The dipole moment μ_z of sulfuryl chloride from energy bounds alone

Sulfuryl chloride, Cl₂O₂S, has the SMILES ClS(Cl)(=O)=O, whose order numbers its heavy atoms. The conformer taken has these (x, y, z) in Å and their images under x → −x and y → −y: Cl1 (0, 1.56, 1.04), S2 (0, 0, −0.23), O4 (1.25, 0, −0.92). Ĥ is the Coulomb Hamiltonian of 10 electrons (56 more are frozen) in 9 orbitals: 14a₁² 8b₂² 9b₂² 7b₁² 3a₂² of Hartree–Fock (RHF) in cc-pVDZ, and the span of their 4 most occupied MP2 natural virtuals. Its rounded integrals define a finite-basis problem, not the continuum one. Energies are in mEh, with totals counted from E(RHF) = −1466.139 Eh. The Fock levels are 14a₁ −546, 8b₂ −520, 9b₂ −503, 7b₁ −502, 3a₂ −502, 15a₁ 154 (38% on S2), 10b₂ 282 (50% on S2), 8b₁ 447 and 16a₁ 456. Percentages are uncertified weights of orbitals on atoms and, below, of vectors in excitations i → a of the RHF determinant (only the largest are listed).

ψ is the lowest of 1374 ¹A₁ states (in C₂v), and A is the dipole moment μ_z, Σqz over all charges q, about the centre of nuclear charge (in D). Operators are projected on these states. Enclose ⟨A⟩ in ψ from the concavity of the lowest energy of Ĥ + λA, using a sharp floor under the second level and these trial states, found anew at each λ in fixed orbitals: configuration interaction truncated by excitation rank. Bounds are rounded outwards. Widths are taken from the printed bounds; other table entries, intermediate steps and diagnostics use unrounded values.

As exceptions, the worked example's bounds on ⟨A⟩, its δ, each λ* and ratios quoted in the text come from the printed numbers. The Ritz bound U is rounded up, and Temple's L down.

Shell by shell, RHF gives 7.254 (frozen electrons) − 2×0.318 (14a₁) − 2×0.124 (8b₂) − 2×2.321 (9b₂) + 2×1.072 (7b₁) − 2×0.794 (3a₂) ≈ 2.28. A's spectrum lies between A₋ = −14.3 and A₊ = 18.1. With ψ as a trial state, the lowest ¹A₁ level of Ĥ + λ(A − 2.3) obeys E₀(λ) ≤ E₀(0) + λ(⟨A⟩ − 2.3). So ⟨A⟩ is enclosed by a Ritz bound U ≥ E₀(0) and Temple's L = E − σ²/(β − E) ≤ E₀(±λ), where E and σ are a trial state's mean energy and spread. β is the second level (at λ = 0, 89% 14a₁ → 15a₁) rounded down, and is proved by an untimed Cholesky factorization after lifting the lowest state. λ is in mEh per D.

CISDT (277 functions) has U = −30.30. At λ = 10, L = −34.311 − 31.991²/(399 + 34.311) ≈ −36.68, so ⟨A⟩ ≥ 2.3 + (−36.68 + 30.30)/10 ≈ 1.6. At λ = −10, L = −32.806 − 31.281²/(412 + 32.806) ≈ −35.01, so ⟨A⟩ ≤ 2.3 + (−30.30 + 35.01)/10 ≈ 2.8.
λ | E | σ | β | L | ⟨A⟩
−50 | −105.86 | 23.4 | 252 | −107.40 | ≤ 3.9
−20 | −41.75 | 28.6 | 399 | −43.60 | ≤ 3.0
−10 | −32.81 | 31.3 | 412 | −35.01 | ≤ 2.8
−5 | −30.74 | 32.1 | 411 | −33.09 | ≤ 2.9
−2 | −30.28 | 32.5 | 410 | −32.68 | ≤ 3.5
0 | −30.30 | 32.6 | 409 | −32.72 | –
2 | −30.58 | 32.6 | 407 | −33.01 | ≥ 0.9
5 | −31.49 | 32.5 | 404 | −33.92 | ≥ 1.5
10 | −34.31 | 32.0 | 399 | −36.68 | ≥ 1.6
20 | −44.87 | 29.7 | 383 | −46.93 | ≥ 1.4
50 | −115.53 | 24.7 | 301 | −117.00 | ≥ 0.5

Summed over excited states, the uncertified curvature −E₀″(0) is χ = 2×2.33²/567 (67% 8b₂ → 10b₂) + 2×1.27²/720 (28% 7b₁ → 8b₁) + 2×2.92²/775 (47% 14a₁ → 16a₁) + 2×1.34²/790 (22% 7b₁ 3a₂ → 15a₁ 10b₂) + … ≈ 0.0647. If the uncertainty δ = U − L(0) = 2.42 and χ stayed constant, ±λ would give a width of 2δ/λ + χλ, which is least, 1.1, at λ* = √(4.84/0.0647) ≈ 8.6. Of the actual 1.2, rounding aside, about 58% comes from curvature, 34% from the errors of L and the rest from the error of U. Upper bounds E cannot replace L: doing so at λ = ±0.02 would claim [2.22501, 2.22631], and miss the true 2.22442.

For each trial space, trying round λ in a range set by λ*, the excitation gap and A's spread, and with the width in units of 0.0587, the distance from RHF's 2.2831 to the uncertified true 2.2244:
trial | dimension | ms each | δ | λ* | best λ tried | lower | upper | width
RHF | 1 | <0.1 | 96 | 54 | ±20 | −5 | 9 | 240
CISD | 67 | 0.5 | 3.2 | 9.9 | ±10 | 1.4 | 3.0 | 27
CISDT | 277 | 3 | 2.4 | 8.6 | ±10 | 1.6 | 2.8 | 20
CISDTQ | 720 | 32 | 0.030 | 0.96 | ±1 | 2.16 | 2.29 | 2.2
CISDTQ5 | 1119 | 140 | 0.011 | 0.58 | ±0.5 | 2.186 | 2.263 | 1.3
CISDTQ56 | 1328 | 220 | 5.7×10⁻⁵ | 0.042 | ±0.05 | 2.2216 | 2.2272 | 0.095

From CISDT to CISDTQ56, δ shrinks 42000-fold and the width 210-fold. The RHF value, 2.28314, is first excluded by CISDTQ5, and CISDTQ56 proves that correlation in this space lowers ⟨A⟩ by 0.0559 to 0.0616 D. ⟨A⟩ is positive, as CISD is the first to prove. Of the uncertified shift, −0.0587, changes of occupation (chiefly 14a₁ −0.011, 8b₂ −0.016, 9b₂ −0.009, 15a₁ +0.018 and 10b₂ +0.016) supply 0.0118. The other −0.0705 is off-diagonal, A_pq times the density matrix, with its largest terms from 8b₂–10b₂ (2×2.29×(−0.0157) ≈ −0.072), 7b₁–8b₁ (2×1.79×0.00756 ≈ 0.027) and 14a₁–15a₁ (2×1.52×(−0.00852) ≈ −0.026).